Bounds on ground-state correlations in the t–J–V model on the staggered dimer ladder at n = 7/8

Spin-½ electrons move on an infinite one-dimensional lattice with sites A, B, C and D in each cell, and the operators c are projected so that no site is doubly occupied. Each cell's bonds, with the far end's cell offset in brackets, are of three types:
  α (strong legs): A–B, D–C(1), with t = 1, V = 2, J = 1
  β (weak legs): C–D, B–A(1), with t = 0.8, V = 1.6, J = 0.64
  γ (rungs): A–C, B–D, with t = 0.5, V = 1, J = 0.25
Each site has three bonds.

  H = Σ_bonds [−t T_ij + V n_i n_j + J(S_i·S_j − (1/4) n_i n_j)],

with T_ij = Σ_σ (c†_iσ c_jσ + h.c.), n_i = n_i↑ + n_i↓ and S_i the spin at i. There are n = 7/8 electrons per site, or 7/2 per cell, and e is the ground-state energy per site. What can be proved about ⟨S(A0)·S(C0)⟩ and ⟨T(C0,D0)⟩ and about other local means, in any ground state averaged over the translations and point symmetries of H? Sites are named by position, so B1 is site B of cell 1.

Bounds and proved ranges are rounded outwards (lower ends down, upper ends up), and a tiny safety margin can shift even round values. Percentages and ratios come from the printed numbers.

Averaging also over spin rotations changes none of the means bounded here. The state's expectation values (moments) have the given density, and obey four more kinds of constraint. Minimizing and maximizing a mean over all symmetric moments that do so is a semidefinite program, whose dual certifies the range.

Positivity: ⟨O†O⟩ ≥ 0 for every O on one bond, and for all linear combinations of the following. Operators are taken from windows: those of radius 0 to 5, counted in bonds, around the site A0 hold 1, 4, 8, 12, 16 and 20 sites. The largest supplies c_i. That of radius 2 supplies S_i; n_i; c†_i c_j; c_i c_j; ñ_i c_j; S_i c_j; S_i S_j. Here a pair i, j is a bond; ñ_i = n_i − 2/3. Adjoints and all spin components are included. These involve 583 moments and give e ≥ 0.9610.

Energy: a ground state lies below every trial state. Uncorrelated sites, filled at random, have energy about 1.5801. A Fermi sea with one fixed spin direction on each site in a doubled cell (a net spin of 0.06 per site, densities that differ by up to 0.60 on equivalent sites) gives e ≤ 1.2296. Matrix-product states of bond dimension 16, 40 and 100 give e ≤ 1.0406, 1.0305 and 1.0278. So the moments' energy is held below 1.0278.

Stationarity: ⟨[H, O]⟩ = 0 for every number-conserving O. A search among O of low degree gave six independent equations with no new moments, raising the bound to 0.9620.

Stability: the state is a ground state of H − μN for some chemical potential μ, so ⟨O†[H − μN, O]⟩ ≥ 0. This is imposed for linear combinations of one-site operators from the window of radius 2. Since μ is unknown, they have to conserve N. For Hermitian O it is the sum rule ⟨[O, [H, O]]⟩ ≥ 0:
  O = n(A1) gives ⟨T(A1,B1)⟩ + 0.5⟨T(A1,C1)⟩ + 0.8⟨T(B0,A1)⟩ ≥ 0;
  O = Sᶻ(A1) gives 0.25⟨T(A1,B1)⟩ − (2/3)⟨S(A1)·S(B1)⟩ + 0.125⟨T(A1,C1)⟩ − (1/6)⟨S(A1)·S(C1)⟩ + 0.2⟨T(B0,A1)⟩ − (32/75)⟨S(B0)·S(A1)⟩ ≥ 0.

The table has the proved ranges as constraints are added, and then as some are weakened again.
constraints | ⟨S(A0)·S(C0)⟩ | ⟨T(C0,D0)⟩ | seconds
single bonds and energy | −0.657 to 0.219 | −0.251 to 0.251 | <0.1
positivity and energy | −0.383 to 0.175 | 0.029 to 0.251 | 1
+ stationarity | −0.382 to 0.175 | 0.029 to 0.251 | 1
+ stability | −0.382 to 0.175 | 0.029 to 0.251 | 1
all four, with the mean-field ceiling 1.2296 | −0.593 to 0.215 | −0.051 to 0.251 | 1
no energy ceiling | −0.657 to 0.219 | −0.051 to 0.251 | 0.8
no energy ceiling and no stability | −0.657 to 0.219 | −0.251 to 0.251 | 0.7
For ⟨S(A0)·S(C0)⟩, stationarity narrows the range hardly at all. With no ceiling it is 1.6 times as wide. For ⟨T(C0,D0)⟩, stationarity leaves the range as it is. With no ceiling it is 1.4 times as wide, and there stability cuts 40% of the range.

With all constraints, the proved ranges are these, beside uncertified values.
mean | bonds apart | proved range | best trial state | mean field
⟨T(C0,D0)⟩ | 1 | 0.029 to 0.251 | 0.210 | 0.136
⟨T(A0,C0)⟩ | 1 | −0.085 to 0.251 | 0.116 | 0.076
⟨T(A0,B0)⟩ | 1 | 0.067 to 0.251 | 0.230 | 0.189
⟨T(A0,D0)⟩ | 2 | −0.232 to 0.169 | −0.014 | −0.042
⟨T(A0,A1)⟩ | 2 | −0.232 to 0.265 | 0.092 | −0.043
⟨S(A0)·S(C0)⟩ | 1 | −0.382 to 0.175 | −0.043 | −0.142
⟨S(A0)·S(B0)⟩ | 1 | −0.565 to −0.175 | −0.456 | −0.167
⟨S(C0)·S(D0)⟩ | 1 | −0.509 to 0.012 | −0.197 | −0.153
⟨S(A0)·S(A1)⟩ | 2 | −0.232 to 0.250 | 0.056 | 0.138
⟨S(A0)·S(D0)⟩ | 2 | −0.270 to 0.250 | 0.024 | 0.137
⟨n(A0) n(C0)⟩ | 1 | 0.749 to 0.818 | 0.754 | 0.750
⟨n(C0) n(D0)⟩ | 1 | 0.749 to 0.796 | 0.752 | 0.750
⟨n(A0) n(B0)⟩ | 1 | 0.749 to 0.791 | 0.751 | 0.750
⟨n(A0) n(A1)⟩ | 2 | 0.690 to 0.833 | 0.757 | 0.754
⟨n(A0) n(D0)⟩ | 2 | 0.698 to 0.830 | 0.757 | 0.750

The sign of the spin correlation is antiferromagnetic for ⟨S(A0)·S(B0)⟩, and left open for ⟨S(A0)·S(C0)⟩, ⟨S(C0)·S(D0)⟩, ⟨S(A0)·S(A1)⟩ and ⟨S(A0)·S(D0)⟩. The ranges exclude the mean-field value of ⟨S(A0)·S(B0)⟩. The energy itself is known to 12% of the 0.5523 gained over the uncorrelated sites: 0.9620 ≤ e ≤ 1.0278.